Glauber dynamics of a lattice gas on the body-centred cubic lattice

Every site of the body-centred cubic lattice (each site has 8 neighbours) has a particle (●) or none (○). A configuration's weight has a factor 1/4 per bond with both ends occupied and 1/4 per particle. At rate 1 each site is redrawn given the rest. Bound the generator's least nonzero decay rate Δ, for all large periodic systems whose sides are multiples of 6 cells.

All bounds and ranges are rounded outwards (lower limits down, upper ones up). The percentage width comes from the printed bounds.

Dobrushin's bound. A one-site difference between two coupled copies heals at rate 1. It spreads to a neighbour no faster than its influence, the total variation by which it changes that neighbour's law. So Δ ≥ 1 − Σ influence. Throughout, outside neighbours are treated as independent, even if shared or adjacent, which only adds cases. A site's law, as one neighbour (the partner) changes, with one row for each value of its odds:
other neighbours | odds ●:○ without the partner | P(●) if the partner is ●, ○ | influence (decimals rounded up)
●●●●●●● | 1:65536 | 1/262145, 1/65537 | 0.000012
●●●●●●○ | 1:16384 | 1/65537, 1/16385 | 0.000046
●●●●●○○ | 1:4096 | 1/16385, 1/4097 | 0.00019
●●●●○○○ | 1:1024 | 1/4097, 1/1025 | 0.00074
●●●○○○○ | 1:256 | 1/1025, 1/257 | 0.0030
●●○○○○○ | 1:64 | 1/257, 1/65 | 192/16705
●○○○○○○ | 1:16 | 1/65, 1/17 | 48/1105
○○○○○○○ | 1:4 | 1/17, 1/5 | 12/85
Here 1 − (8·12/85) is −11/85, so it fails.

Pairs. Minus the generator is a sum H of projectors hₓ = 1 − (conditional average over site x), which commute unless adjacent, so H² ≥ H + Σ{h,h′} over bonds. Also {h,h′} ≥ −c(h + h′), with c the two sites' maximal correlation given the rest. The largest distinct values:
their odds without each other | joint weights | c²
1:4, 1:4 | [[1,16], [16,64]] | 192²/(17·80·17·80) = 144/7225
So the largest c equals the largest influence, and this gains nothing on Dobrushin.

The coefficient of h may depend on the other sites, which h leaves alone. An exact check shows {h,h′} + ah + a′h′ ≥ 0 with these a, listed by the site's odds without its partner, for partner ●, ○:
1:65536 → −0.078, 5.539; 1:16384 → −0.757, 2.414; 1:4096 → −0.75, 1.158; 1:1024 → −0.532, 0.044; 1:256 → 0.172, 0.003; 1:64 → 0.283, 0.011; 1:16 → 0.4, 0.038; 1:4 → 0.598, 0.108
Over its bonds, a site's a add up, for example, to −8·0.078 = −0.624 amid ●●●●●●●●; 5.539 − 7·0.757 = 0.24 amid ●●●●●●●○; 2·2.414 − 6·0.75 = 0.328 amid ●●●●●●○○; 3·1.158 − 5·0.532 = 0.814 amid ●●●●●○○○; 6·0.011 + 2·0.4 = 0.866 amid ●●○○○○○○; 7·0.038 + 0.598 = 0.864 amid ●○○○○○○○; 8·0.108 = 0.864 amid ○○○○○○○○. The largest possible sum is 0.866, so Δ ≥ 0.134.

Clusters. A semidefinite program shares the products in H² among the bonds and the connected sets of k sites, so that each set's Σb{h,h′} + Σah is ≥ 0 for every boundary. Then Δ ≥ 1 − Σa, summed over the sets that contain a site.
k | shapes | boundary cases | Δ ≥ (each a constant) | Δ ≥ (each a depends on the neighbours) | unknowns in the latter | seconds
2 | 1 | 36 | fails (≈ −0.13) | 0.139 | 16 | 0.05
3 | 1 | 288 | fails (≈ −0.054) | 0.174 | 55 | 0.7
4 | 3 | 2758 | 0.0139 | 0.198 | 129 | 34
Without the positive products of non-neighbours, k = 4 gives 0.158.

Upper bound. Δ ≤ ⟨H²⟩/⟨H⟩ for any test function. Take Σεₓuₓ, with u = 1, 0 on ●, ○ and ε alternating in sign. With dₓ = hₓuₓ, the ratio is 1 + 2Σ_bonds Re(ε*ε′)⟨dd′⟩/Σ_sites |ε|²⟨d²⟩. Each average lies between its extremes over all boundary conditions of a surrounding patch:
patch | ⟨d²⟩ | ⟨dd′⟩ | Δ ≤
16 sites (0.1 s) | 0.054 to 0.16 | 0.0038 to 0.02 | 0.810
20 sites (1 s) | 0.054 to 0.157 | 0.0038 to 0.0198 | 0.807
Per cell, the last is 1 + (−8·0.0038)/(0.157). So 0.198 ≤ Δ ≤ 0.807, a width of 75% of the upper bound.